A moment bootstrap for the ionic Hubbard model on the square lattice of staggered dimers at n = 1

Spin-½ electrons move on an infinite two-dimensional lattice with sites A and B in each cell. Each cell's bonds, with the far end's cell offset in brackets, are of three types:
  α (dimers): A–B, with t = 1
  β (between dimers): B–A(1,0), B–A(0,1), with t = 0.5
  γ (between dimers): B–A(1,1), with t = 0.5
Each site has four bonds.

  H = −Σ_bonds t T_ij + Σ_sites [(U/2) q_i² + ε q_i],

with T_ij = Σ_σ (c†_iσ c_jσ + h.c.) and q_i = n_i − 1. Here U = 6; ε = −0.5 on A; ε = 0.5 on B. There is n = 1 electron per site, and e is the ground-state energy per site. Which families of operators raise the lower bound on e most?

Bounds on e are rounded outwards (lower ones down, upper ones up). Gaps and percentages come from the rounded bounds.

For any operators O_a, the matrix ⟨O_a† O_b⟩ is positive semidefinite. The expectation values (moments) of a ground state averaged over the symmetries of H, particle–hole included, obey this. So the least energy of all symmetric moments that do, and that have the given density, is a lower bound, which a sum of squares certifies. Sites are named by position, so B10 is site B of cell (1,0). The equations of motion
  [c↑(A11), H] = −0.5 [c↑(B00) + c↑(B01) + c↑(B10) + c↑(A11)] + 6(n↓(A11) − ½) c↑(A11) − c↑(B11),
  [c↑(B00), H] = −c↑(A00) + 0.5 c↑(B00) + 6(n↓(B00) − ½) c↑(B00) − 0.5 [c↑(A01) + c↑(A10) + c↑(A11)]
suggest which O to try.

Positive density matrices on single bonds, kept throughout, give e ≥ −1.4293. At that optimum the amplitudes g = ⟨c†_i↑ c_j↑⟩ around site A have Σg² = 4 × 0.4295² ≈ 0.738, above Pauli's limit ⟨n↑⟩(1 − ⟨n↑⟩) = 0.528 × 0.472 ≈ 0.249. Operators are taken from windows: those of radius 0 to 3, counted in bonds, around the site B00 hold 1, 5, 13 and 25 sites. Taking as O every c_i and c†_i in the largest window gives −0.9273. That optimum has Σg² = 4 × 0.2134² ≈ 0.182. The site is empty, spin up, spin down or doubly occupied with probabilities 0.0171, 0.47545, 0.47545 and 0.0320, for which Cauchy–Schwarz allows 0.47545(√0.0171 + √0.0320)² ≈ 0.046, so no state has these moments. Adding b_iσ = (2n_i,−σ − 1)c_iσ gives −0.4692. With windows of radius 0, 1, 2 and 3 this bound is −1.4293, −0.5091, −0.4742 and −0.4692.

Upper bounds come from trial states. Uncorrelated sites, filled at random so as to minimize just the on-site terms, have energy 0. A Hartree–Fock state (local spins up to 0.45, hardly any net spin) gives e ≤ −0.2851. Separate strips holding 7/8 of the bonds, in matrix-product states of bond dimension 120, give e ≤ −0.3645. A gap is the distance from a lower bound to −0.3645, relative to the energy 0.3645 gained over the uncorrelated sites.

Each round now tries every remaining family and keeps the best. One-site operators fill the window of radius 2, and the others that of radius 1, which has 4 bonds. Here a pair i, j is a bond; a triple i, j, k is any three connected sites; l is two bonds from i; S is the spin. Adjoints and all spin components are included. The 4-site ρ is the density matrix of the sites B00 A01 B01 A11. A ground state also has ⟨[H, O]⟩ = 0, which is tried for number-conserving O of low degree whose equation needs no new moments. Trials above a size limit were skipped. Each entry is the rise of the rounded lower bound, in percent of the distance 0.1047 from −0.4692 to the upper bound, and 0 stands for anything under 0.05.
family | new moments at first | round 1 | round 2 | round 3 | round 4 | round 5 | round 6
{n_i, n_i², S_i, c†_i c_j} | 132 | 0 | 0.1 | 0.1 | 0.1 | 0.3 | 0.4
{c_i c_i, c_i c_j} | 41 | 0 | 0 | 0 | 0 | 0.1 | 0.3
q_i c_j | 147 | 10.7 | 1.2 | 0.7 | 0.8 | 0.8 | 1.3
S_i c_j | 147 | 43.0 | kept | kept | kept | kept | kept
c†_i c_j c_j | 144 | 1.3 | 0.7 | 0.8 | 1.1 | kept | kept
S_i S_j | 7 | 0 | 0 | 0 | 0 | 0 | 0
S_i b_j | 147 | 25.8 | 7.4 | kept | kept | kept | kept
q_i b_j | 147 | 9.2 | 0.9 | 0.4 | 0.3 | 0.3 | 0.4
c†_i c_j c_k | 945 | 5.5 | 2.0 | 2.1 | not tried | not tried | not tried
c_i c_l | 23 | 0 | 0 | 0 | 0 | 0 | 0
q_i c_l | 231 | 0 | 0 | 0.1 | 0.4 | 0.3 | 0.4
4-site ρ | 478 | 0 | 2.1 | 2.1 | kept | kept | kept
⟨[H, O]⟩ = 0 | 0 | 0 | 1.1 | 0.9 | 0.9 | 0.9 | kept
Once S_i c_j is in, the gain from 4-site ρ grows from 0% to 2.1%. Once S_i c_j is in, the gain from ⟨[H, O]⟩ = 0 grows from 0% to 1.1%. Most of what S_i b_j offered in round 1 is also supplied by S_i c_j. Most of what q_i c_j offered in round 1 is also supplied by S_i c_j.

In the ladder each row adds to those above it. The last columns are some uncertified means at one optimum. Sums and limits use their unrounded values.
added | moments | largest matrix | seconds for this solve alone | lower bound | gap | q_i² on A | q_i² on B | T_ij on α | T_ij on β | T_ij on γ | Σg² | its Cauchy–Schwarz limit
bonds only | 26 | 4 | <0.1 | −1.4293 | 292% | 0.249 | 0.249 | 1.718 | 1.718 | 1.718 | 0.738 | 0.185
c_i | 59 | 25 | <0.1 | −0.9273 | 154% | 0.049 | 0.049 | 0.853 | 0.853 | 0.853 | 0.182 | 0.046
b_i | 137 | 50 | <0.1 | −0.4692 | 29% | 0.110 | 0.110 | 0.961 | 0.401 | 0.403 | 0.088 | 0.095
S_i c_j | 284 | 58 | 0.1 | −0.4242 | 16% | 0.117 | 0.117 | 1.001 | 0.343 | 0.350 | 0.085 | 0.101
S_i b_j | 414 | 66 | 0.4 | −0.4164 | 14% | 0.119 | 0.119 | 1.003 | 0.336 | 0.352 | 0.085 | 0.103
4-site ρ | 855 | 66 | 1 | −0.4142 | 14% | 0.119 | 0.119 | 1.008 | 0.330 | 0.354 | 0.085 | 0.103
c†_i c_j c_j | 982 | 74 | 1 | −0.4131 | 13% | 0.119 | 0.119 | 1.006 | 0.329 | 0.353 | 0.085 | 0.103
⟨[H, O]⟩ = 0 | 982 | 74 | 2 | −0.4122 | 13% | 0.120 | 0.120 | 1.018 | 0.326 | 0.340 | 0.085 | 0.104
q_i c_j | 1111 | 82 | 2 | −0.4108 | 13% | 0.122 | 0.122 | 1.021 | 0.332 | 0.334 | 0.086 | 0.105
A spin with four neighbours has Σ_j S_i·S_j ≥ −1.5. In the row 'b_i', site A holds a spin with probability 0.891, which allows −1.337, yet the sum is −1.732. The later rows respect this to 0.01 at that site.

From the bound −0.4108 after round 6, leaving out c_i costs 0.0798; b_i costs 0.0775; S_i c_j costs 0.0183; S_i b_j costs 0.0060; 4-site ρ costs 0.0020; c†_i c_j c_j costs 0.0019; ⟨[H, O]⟩ = 0 costs 0.0015; q_i c_j costs 0.0014.

The gap 0.0463 of the best bound splits among the terms of H by the difference of their uncertified means:
term | coefficient per site | mean in the bound | in the best trial state | part of the gap
q_i² on A | 1.5 | 0.1219 | 0.1056 | −0.0245
q_i on A | −0.25 | 0.0320 | 0.0292 | 0.0007
q_i² on B | 1.5 | 0.1219 | 0.1056 | −0.0245
q_i on B | 0.25 | −0.0320 | −0.0292 | 0.0007
T_ij on α bonds | −0.5 | 1.0214 | 1.1031 | −0.0409
T_ij on β bonds | −0.5 | 0.3323 | 0.1434 | 0.0945
T_ij on γ bonds | −0.25 | 0.3344 | 0.1736 | 0.0402
These approximate parts add up to 0.0462.

Result: −0.4108 ≤ e ≤ −0.3645, a gap of 13%. The best mean-field energy found, −0.2851, is too high by 0.0794 to 0.1257.